Delsarte–Yudin and Cohn–Woo three-point bounds for 29 particles on the sphere S⁵ with the Yukawa repulsion exp(−2r)/r

N = 29 classical particles lie on the unit sphere in ℝ⁶, and r is the chord between two. The energy E sums exp(−2r)/r over all 406 pairs, and E₀ is its minimum.

Bounds are rounded outwards (lower ones down, upper ones up). The percentages that pairs and triples leave or close come from the printed bounds, and shares of the slack are rounded so that they add up.

Write exp(−2r)/r as f(t), with t = x·y = 1 − r²/2. The zonal polynomials of S⁵ are P₁ = t, P₂ = (6t² − 1)/5, P₃ = (8t³ − 3t)/5, P₄ = (80t⁴ − 48t² + 3)/35, P₅ = (24t⁵ − 20t³ + 3t)/7, … By the addition theorem, each structure factor S_k = 1 + (2/29) Σ_pairs P_k(t) is a sum of squares. For h = Σ c_k P_k,
E = 420.5 c₀ − 14.5 h(1) + Σ_pairs (f − h) + 14.5 Σ_(k≥1) c_k S_k,
so E₀ ≥ 420.5 c₀ − 14.5 h(1) if h ≤ f and c₁, c₂, … ≥ 0.

Where should h touch f? The uniform moments are ⟨t^j⟩ = 0, 1/6, 0, 1/16, 0, … If S₁ to S_m vanished, a particle's 28 partners would have Σ t^j = 29⟨t^j⟩ − 1 = −1, 23/6, −1, 13/16, −1, … up to j = m. Rule m, the Gauss or Radau quadrature for these sums, puts w partners at each root t of a polynomial. As f's derivatives are nonnegative, its Hermite interpolant there is an h ≤ f. Each has c_k ≥ 0, and proves E₀ ≥ 14.5 Σ w f. The last column is the rule's own 1 + Σ w P_(m+1)(t), which no real configuration can make negative. All entries are calculated from the unrounded t and w.
m | polynomial | t (w) | f(t) | lower bound | S_(m+1)
1 | 28t + 1 | −1/28 (28) | 0.03906 | 15.85 | −4.6
2 | (t + 1)(162t − 17) | −1 (3.56), 0.105 (24.44) | 0.009158, 0.05145 | 18.70 | −4.1
3 | 132t² + 30t − 17 | −0.490 (11.1), 0.263 (16.9) | 0.01834, 0.07261 | 20.743 | −0.21
4 | (t + 1)(136t² + 26t − 17) | −1 (0.21), −0.462 (11.35), 0.271 (16.44) | 0.009158, 0.01914, 0.07396 | 20.808 | 2.0
At m = 5, 16t³ + 120t² + 24t − 15 has a root outside (−1, 1). Rule 4 has S₆ = 2.2, S₇ = −0.13, S₈ = 0.73, S₉ = 1.2, S₁₀ = 1.3. Imposing S_k ≥ 0 up to k = 18 gives 20.810.

For an explicit h of degree 4, round the nodes to −1, −0.5, −0.5, 0.3, 0.3 (doubled where h is tangent). Calculated unrounded and shown to 5 decimals, f's divided differences are
order 0: 0.00916, 0.01807, 0.01807, 0.07929, 0.07929
order 1: 0.01783, 0.02689, 0.07652, 0.19066
order 2: 0.01813, 0.06204, 0.14267
order 3: 0.03378, 0.10079
order 4: 0.05155
h = 0.00916 + 0.01783(t + 1) + 0.01813(t + 1)(t + 0.5) + 0.03378(t + 1)(t + 0.5)² + 0.05155(t + 1)(t + 0.5)²(t − 0.3)
= 0.04063 + 0.0808t + 0.11919t² + 0.12141t³ + 0.05155t⁴
= 0.06371 + 0.12632 P₁ + 0.1251 P₂ + 0.07588 P₃ + 0.02255 P₄.
Here f − h = (t + 1)(t + 0.5)²(t − 0.3)² f⁽⁵⁾(ξ)/120 ≥ 0, h(1) = 0.4136 and E₀ ≥ 20.79.

Could real particles follow rule 4? Call its shells A, B, C. The polynomials ℓ_a = Σ ℓ_ak P_k that are 1 on shell a and 0 on the others are 0.0609 + 0.2796 P₁ + 1.2186 P₂, 0.2638 − 1.8502 P₁ − 2.114 P₂, 0.6753 + 1.5706 P₁ + 0.8953 P₂. Sums of their products would be uniform averages, so a pair in shell c, at t, would carry 29 Σ ℓ_ak ℓ_bk P_k(t)/n_k − ℓ_a(1)δ_bc − ℓ_b(1)δ_ac triangles with the other sides a and b, where n_k = 1, 6, 20 counts harmonics. The table uses the unrounded t and ℓ, and takes each triangle on one of its sides.
ab on c | Gram determinant | count
AA on A | −4 | −1.235
AB on A | −2.137 | 2.931
AC on A | −0.532 | −2.488
BB on A | −0.853 | −8.047
BC on A | −0.037 | 16.467
CC on A | −0.293 | 2.463
BB on B | 0.163 | 2.14
BC on B | 0.616 | 8.358
CC on B | 0.573 | 7.782
CC on C | 0.82 | 10.038
The count is negative for AA on A, AC on A and BB on A. The count is positive, although a negative determinant forbids the triangle, for AB on A, BC on A and CC on A.

For three distinct particles x, y, z let u = x·y, v = x·z, p = y·z − uv and q = (1 − u²)(1 − v²). The zonal polynomials of the azimuths about x become Q₀ = 1, Q₁ = p, Q₂ = (5p² − q)/4, Q₃ = (7p³ − 3pq)/4, Q₄ = (21p⁴ − 14p²q + q²)/8, Q₅ = (33p⁵ − 30p³q + 5pq²)/8, … Averaged over triples, M_k[i, j] = 27⟨u^i v^j Q_k⟩ + ⟨u^(i+j) (1 − u²)^k⟩ is positive semidefinite, by the same addition theorem, and the Gram determinant requires q ≥ p². A semidefinite program adds this up to total degree D, and interval arithmetic verifies its bound.
D | moments | nearest shells t (w) with w > 0.06, uncertified | lower bound | seconds
8 | 40 | −0.78 (0.7), −0.45 (10.9), 0.27 (16.3), 0.49 (0.1) | 20.825 | 0.1
10 | 66 | −0.76 (0.8), −0.46 (10.2), −0.14 (1), 0.27 (16) | 20.838 | 0.96
12 | 101 | −0.8 (0.2), −0.55 (5.9), −0.35 (5.5), 0.1 (1.4), 0.28 (14.9) | 20.8459 | 0.7
14 | 146 | −0.58 (4.5), −0.4 (6.1), −0.21 (1), 0.22 (6.8), 0.3 (9.4) | 20.8492 | 8.1
16 | 203 | …, −0.43 (5.4), −0.28 (2.2), 0.2 (3.3), 0.28 (11.9), 0.36 (1) | 20.8503 | 37

The best of 1000 numerical descents has, numerically, 10 kinds of site, with t from −0.761 to 0.460. Its verified energy gives 20.8503 ≤ E₀ ≤ 20.9418. Random positions average 30.799, so the correlation energy (the amount that the upper bound saves) is 9.857. Pairs alone leave 1.3% of the correlation energy. Triples close 11.4% of that at D = 8, 21.2% at D = 10, 27.2% at D = 12, 29.7% at D = 14 and 30.6% at D = 16, leaving 0.93%.

At D = 10 the gain over pairs (uncertified) falls to 82% without M₀, 16% without M₁, 40% without M₂ and 28% without M₃. It stays above 95% without any one of q ≥ p², M₄ and M₅. At D = 16, S₁ to S₈ are 0, 0.00022, 0, 0.014, 2.1, 1.8, 0.30, 0.64 in the relaxed optimum (where 0 means under 10⁻⁴) and 1.8×10⁻⁵, 0.0017, 0.027, 0.052, 2.2, 1.6, 0.34, 0.74 in the trial. On the trial, the certificate's slack comes from M₃ (37%), penalized triangles (23%), M₀ (15%), M₁ (11%), M₂ (9%) and smaller terms (5%). No pair's slack can exceed the gap, so interval bounds on it show that a ground state has every r ≥ 0.39.